7 repelling beads joined by 10 springs

Classical beads a to g move in three dimensions. Each of the springs ab, af, ag, bc, bg, cd, cg, de, ef, eg has the energy r²/2, and each of the 21 pairs of beads adds 1/r, r being their distance. Springs can cross. Enclose the lowest energy E₀.

Bounds are rounded outwards (lower ones down, upper ones up), the best c down, and energies in other dimensions up. Gaps come from the printed bounds.

For any w > 0, 1/r ≥ m(w) − wr²/2 with m = (3/2)w^(1/3), and equality at w = 1/r³. Giving each pair a weight w leaves Σ m(w) plus a quadratic form in the positions, with the matrix Ω = L − L(w), where L is the springs' graph Laplacian and L(w) that of the weights. So Ω ⪰ 0 proves E₀ ≥ Σ m(w).

Equal weights. The degrees are 3, 3, 3, 2, 3, 2, 4, and det(λ − L) = λ(λ² − 5λ + 5)(λ² − 6λ + 7)(λ² − 9λ + 19). Its lowest nonzero root, 1.382, must cover the eigenvalue 7w of L(w), so w = 0.1974 (rounded down) and E₀ ≥ 18.34.

Paths. There are 10, 9, 2 pairs at graph distances D = 1, 2, 3. Try w = c/D³. By Cauchy–Schwarz a pair's r² is at most D times the sum of r² along a shortest path, so it loads each spring there by c/D², shared equally among such paths. The loads, divided by c, are
eg: 1 + 3/4 + (1/2)/9 = 1.8056
af cd de ef: 1 + 2/4 + (3/4)/9 = 1.5833
ag cg: 1 + (3/2)/4 + (3/4)/9 = 1.4583
ab bc: 1 + (3/2)/4 + (1/2)/9 = 1.4306
bg: 1 + 1/4 = 1.25
Loads up to 1 keep Ω ⪰ 0, so c ≈ 0.5538. The unrounded c gives m ≈ 1.2318, 0.6159, 0.4106 and E₀ ≥ 18.68. Testing Ω directly allows c = 0.72, for 20.39.

Free weights. E is convex in the Gram matrix of the beads, so its minimum in 6 dimensions is easy to find, and its unrounded distances give the best w, here rounded down.
pairs | D | r | w | m
ab bc | 1 | 1.226 | 0.543 | 1.22375
af cd | 1 | 1.246 | 0.516 | 1.20312
ag cg | 1 | 1.073 | 0.81 | 1.39825
bg | 1 | 0.974 | 1.08 | 1.53898
de ef | 1 | 1.257 | 0.503 | 1.19293
eg | 1 | 1.203 | 0.574 | 1.24660
ac | 2 | 2.037 | 0.118 | 0.73573
ae ce | 2 | 1.779 | 0.177 | 0.84220
bd bf | 2 | 2.271 | 0.0853 | 0.66030
be | 2 | 2.140 | 0.102 | 0.70085
df | 2 | 2.464 | 0.0668 | 0.60863
dg fg | 2 | 1.583 | 0.252 | 0.94745
ad cf | 3 | 2.564 | 0.0593 | 0.58494
Ω has the diagonal 0.777, 0.561, 0.777, 0.518, 0.964, 0.518, 0.222, and exact elimination finds only the positive pivots 0.777, 0.293, 0.245, 0.009, 0.009, 0.001. So E₀ ≥ 20.9366. Weights of 14 digits (<0.01 s) give 20.946049, and with the best of 150 descents in 3D,
20.946049 ≤ E₀ ≤ 20.946050.

Relative to the upper bound, the gap is 12% with equal weights, 11% with paths, 2.7% with the best c and under 0.0001% with free weights. The relaxed optimum spans 3 dimensions (numerically), with Σx² = 5.11, 3.92, 0.0466 along its principal axes. The best energies found in 1D (25.7504) and in 2D (20.9473) obey the same bound.